A one-dimensional cluster A₂B₂C with contact forces

The real line holds two bosons A of mass 2, two bosons B of mass 9 and one particle C of mass 1. H = Σpᵢ²/2mᵢ + Σgᵢⱼδ(xᵢ − xⱼ) over ten pairs (ħ = 1), where g(AA) = −1, g(AB) = 0, g(AC) = −1, g(BB) = −3 and g(BC) = −4. Is A₂B₂C stable, and where is the bottom E of its spectrum?

Decimal bounds, including those on the margin of stability, are rounded outwards (lower ones down, upper ones up). Percentages come from the printed bounds.

A pair of reduced mass μ has the cusp exp(−κ|x|), with κ = −μg: κ(AA) = 1 × 1 = 1, κ(AB) = 0 × 18/11 = 0, κ(AC) = 1 × 2/3 = 2/3, κ(BB) = 3 × 9/2 = 27/2 and κ(BC) = 4 × 9/10 = 18/5. So A₂ is bound at −½ × 1 × 1 = −1/2, AC is bound at −½ × 2/3 × 1 = −1/3, B₂ is bound at −½ × 27/2 × 3 = −81/4 and BC is bound at −½ × 18/5 × 4 = −36/5.

Hall–Post: the internal kinetic energy is the sum of the pairs' relative ones with weights (mᵢ + mⱼ)/23, and each weight divides that pair's energy. That gives E ≥ −(1/2)/(4/23) − 2 × (1/3)/(3/23) − (81/4)/(18/23) − 2 × (36/5)/(10/23) = −60283/900 ≥ −66.9812.

Barta: E is at least the least Hψ/ψ of any positive ψ. The product ψ of the ten cusps cancels every δ, and decays in each gap at the rate a = Σκ of the pairs spanning it. With vᵢ = −∂ᵢ ln ψ/mᵢ, the 16 orderings up to reflection have
ordering | a | v | Hψ/ψ = −Σ½mv² | probability, rounded to sum to 1
AABBC | 5/3, 4/3, 553/30, 128/15 | −5/6, 1/6, −19/10, 11/10, 128/15 | −52939/900 | 0.2309
AABCB | 5/3, 4/3, 553/30, 171/10 | −5/6, 1/6, −19/10, 4/3, 19/10 | −30691/900 | 0.1152
AACBB | 5/3, 4/3, 36/5, 171/10 | −5/6, 1/6, −88/15, −11/10, 19/10 | −35659/900 | 0.2950
ABABC | 5/3, 563/30, 553/30, 128/15 | −5/6, −19/10, 1/6, 11/10, 128/15 | −52939/900 | 0.0164
ABACB | 5/3, 563/30, 553/30, 171/10 | −5/6, −19/10, 1/6, 4/3, 19/10 | −30691/900 | 0.0082
ABBAC | 5/3, 563/30, 133/15, 128/15 | −5/6, −19/10, 11/10, 1/6, 128/15 | −52939/900 | 0.0341
ABBCA | 5/3, 563/30, 133/15, 5/3 | −5/6, −19/10, 11/10, 36/5, 5/6 | −44099/900 | 0.1746
ABCAB | 5/3, 563/30, 563/30, 171/10 | −5/6, −19/10, 0, 5/6, 19/10 | −30491/900 | 0.0081
ABCBA | 5/3, 563/30, 563/30, 5/3 | −5/6, −19/10, 0, 19/10, 5/6 | −30491/900 | 0.0413
ACABB | 5/3, 133/15, 36/5, 171/10 | −5/6, −36/5, 5/6, −11/10, 19/10 | −44099/900 | 0.0444
ACBAB | 5/3, 133/15, 563/30, 171/10 | −5/6, −36/5, −11/10, 5/6, 19/10 | −44099/900 | 0.0170
BAABC | 171/10, 563/30, 553/30, 128/15 | −19/10, −5/6, 1/6, 11/10, 128/15 | −52939/900 | 0.0016
BAACB | 171/10, 563/30, 553/30, 171/10 | −19/10, −5/6, 1/6, 4/3, 19/10 | −30691/900 | 0.0008
BABAC | 171/10, 563/30, 133/15, 128/15 | −19/10, −5/6, 11/10, 1/6, 128/15 | −52939/900 | 0.0033
BACAB | 171/10, 563/30, 563/30, 171/10 | −19/10, −5/6, 0, 5/6, 19/10 | −30491/900 | 0.0004
BBAAC | 171/10, 36/5, 133/15, 128/15 | −19/10, 11/10, −5/6, 1/6, 128/15 | −52939/900 | 0.0087
The least value, in AABBC, ABABC, ABBAC, BAABC, BABAC and BBAAC, proves E ≥ −52939/900 ≥ −58.8212. The probabilities go as 1/Πa, halved for ABCBA and BACAB with no separate mirror image, and averaging with their unrounded values gives E ≤ −449461/9660 ≤ −46.5280.

The v need not be a gradient. Squaring ∂ᵢ + mᵢvᵢ proves E ≥ −max Σ½mv² whenever the separation speeds of two neighbours, before and after their exchange, add up to at least −2g: 2 for AA, 0 for AB, 2 for AC, 6 for BB and 8 for BC. The optimum rounds to this, with v reversed and negated in mirror images.
ordering | v | Σ½mv²
AABBC | −1.21, −0.21, −1.74, 1.26, 7.18 | 48.0528
AABCB | −1.38, −0.38, −2.07, 0.35, 2.43 | 47.96415
AACBB | −1.72, −0.72, −6.45, −0.87, 2.13 | 48.10015
ABABC | −0.97, −1.75, −0.22, 1.2, 7.32 | 48.04175
ABACB | −1.19, −2.12, −0.43, 0.53, 2.41 | 48.1027
ABBAC | −0.88, −1.78, 1.22, −0.2, 7.25 | 48.05125
ABBCA | −0.99, −1.92, 1.08, 6.83, 1.38 | 48.04655
ABCAB | −1.22, −2.24, 0.1, 1.14, 2.25 | 48.15345
ABCBA | −1.14, −2.25, 0, 2.25, 1.14 | 48.1617
ACABB | −1.62, −6.69, 1.04, −1.06, 1.94 | 48.07645
ACBAB | −1.36, −6.76, −1.1, 1, 1.93 | 47.90545
BAABC | −1.77, −0.99, 0.01, 1.16, 7.34 | 48.07125
BAACB | −2.14, −1.21, −0.21, 0.57, 2.39 | 47.9833
BABAC | −1.77, −0.87, 1.14, −0.01, 7.39 | 48.0093
BACAB | −2.24, −1.22, 0, 1.22, 2.24 | 48.1352
BBAAC | −1.83, 1.17, −0.84, 0.16, 7.23 | 48.09775
In ABBCA, for instance, AB has −0.93 + 0.93 = 0 with BABCA, BB has 2 × 3 = 6, BC has 5.75 + 2.25 = 8 with ABCBA and CA has −5.45 + 7.45 = 2 with ABBAC. Hence E ≥ −48.1617.

For an upper bound, let the rate in a gap depend freely on the two groups that it separates: a = 2.4 for A–AB₂C, 18.6 for B–A₂BC, 7.5 for C–A₂B₂, 3 for A₂–B₂C, 19.8 for AB–ABC, 9.2 for AC–AB₂, 9.2 for B₂–A₂C and 19.2 for BC–A₂B.
ordering | probability, rounded to sum to 1 | v | Σ½mv² | contacts Σga
AABBC | 0.2168 | −1.2, −0.3, −1.8, 1.3, 7.5 | 51.84 | −2.4 − 57.6 − 30 = −90
AABCB | 0.0874 | −1.2, −0.3, −1.8, 0.6, 31/15 | 35.51 | −2.4 − 76.8 − 74.4 = −153.6
AACBB | 0.1825 | −1.2, −0.3, −6.2, −47/45, 31/15 | 44.88 | −2.4 − 3 − 36.8 − 55.8 = −98
ABABC | 0.0329 | −1.2, −29/15, 0.3, 1.3, 7.5 | 54.08 | −30
ABACB | 0.0133 | −1.2, −29/15, 0.3, 0.6, 31/15 | 37.75 | −19.2 − 74.4 = −93.6
ABBAC | 0.0686 | −1.2, −29/15, 53/45, 0.85, 7.5 | 53.35 | −59.4 − 7.5 = −66.9
ABBCA | 0.2142 | −1.2, −29/15, 53/45, 6.8, 1.2 | 49.06 | −59.4 − 36.8 − 2.4 = −98.6
ABCAB | 0.0128 | −1.2, −29/15, 0, 0.6, 31/15 | 37.84 | −79.2 − 19.8 = −99
ABCBA | 0.0498 | −1.2, −29/15, 0, 29/15, 1.2 | 36.52 | −79.2 − 79.2 = −158.4
ACABB | 0.0595 | −1.2, −6.8, 0, −47/45, 31/15 | 48.69 | −2.4 − 9.2 − 55.8 = −67.4
ACBAB | 0.0276 | −1.2, −6.8, −53/45, 0.6, 31/15 | 50.38 | −2.4 − 36.8 = −39.2
BAABC | 0.0042 | −31/15, −0.6, 0.3, 1.3, 7.5 | 55.40 | −19.8 − 30 = −49.8
BAACB | 0.0017 | −31/15, −0.6, 0.3, 0.6, 31/15 | 39.07 | −19.8 − 19.2 − 74.4 = −113.4
BABAC | 0.0089 | −31/15, −0.6, 53/45, 0.85, 7.5 | 54.67 | −7.5
BACAB | 0.0008 | −31/15, −0.6, 0, 0.6, 31/15 | 39.16 | −19.8 − 19.8 = −39.6
BBAAC | 0.0190 | −31/15, 47/45, 0, 0.85, 7.5 | 52.98 | −55.8 − 9.2 − 7.5 = −72.5
The unrounded entries give E ≤ −47.4943, and sums of 3, 8 and 24 such functions, with identical particles told apart and then symmetrized, give −47.5677, −47.6132 and −47.6420 (2.0 s).

Against E ≤ −47.6420, relative gaps are 41% for Hall–Post, 23% for Barta and 0.87% for the unrounded v, whose bound is −48.0569 (30 ms). Uncertified, the optimum's multipliers (and the trial state) give probability 0.239 (0.228) to ABBCA, 0.213 (0.215) to AABBC and 0.137 (0.169) to AACBB, the trial state's three likeliest orderings, while ⟨δ⟩ is 1.52 (1.46) for AA, 1.62 (1.65) for AB, 1.91 (1.62) for AC, 14.48 (14.59) for BB and 5.92 (5.84) for BC.

The same bound on the fragments gives thresholds of at least −46.0591 for A + AB₂C, at least −45.7083 for A₂ + B₂C, at least −21.7996 for B₂ + A₂C, at least −20.7501 for C + A₂B₂, at least −20.5835 for AC + AB₂, at least −9.6994 for B + A₂BC, at least −7.9397 for AB + ABC and at least −7.7001 for BC + A₂B. So A₂B₂C is stable, by at least 1.5829, or about 3.3% of |E|.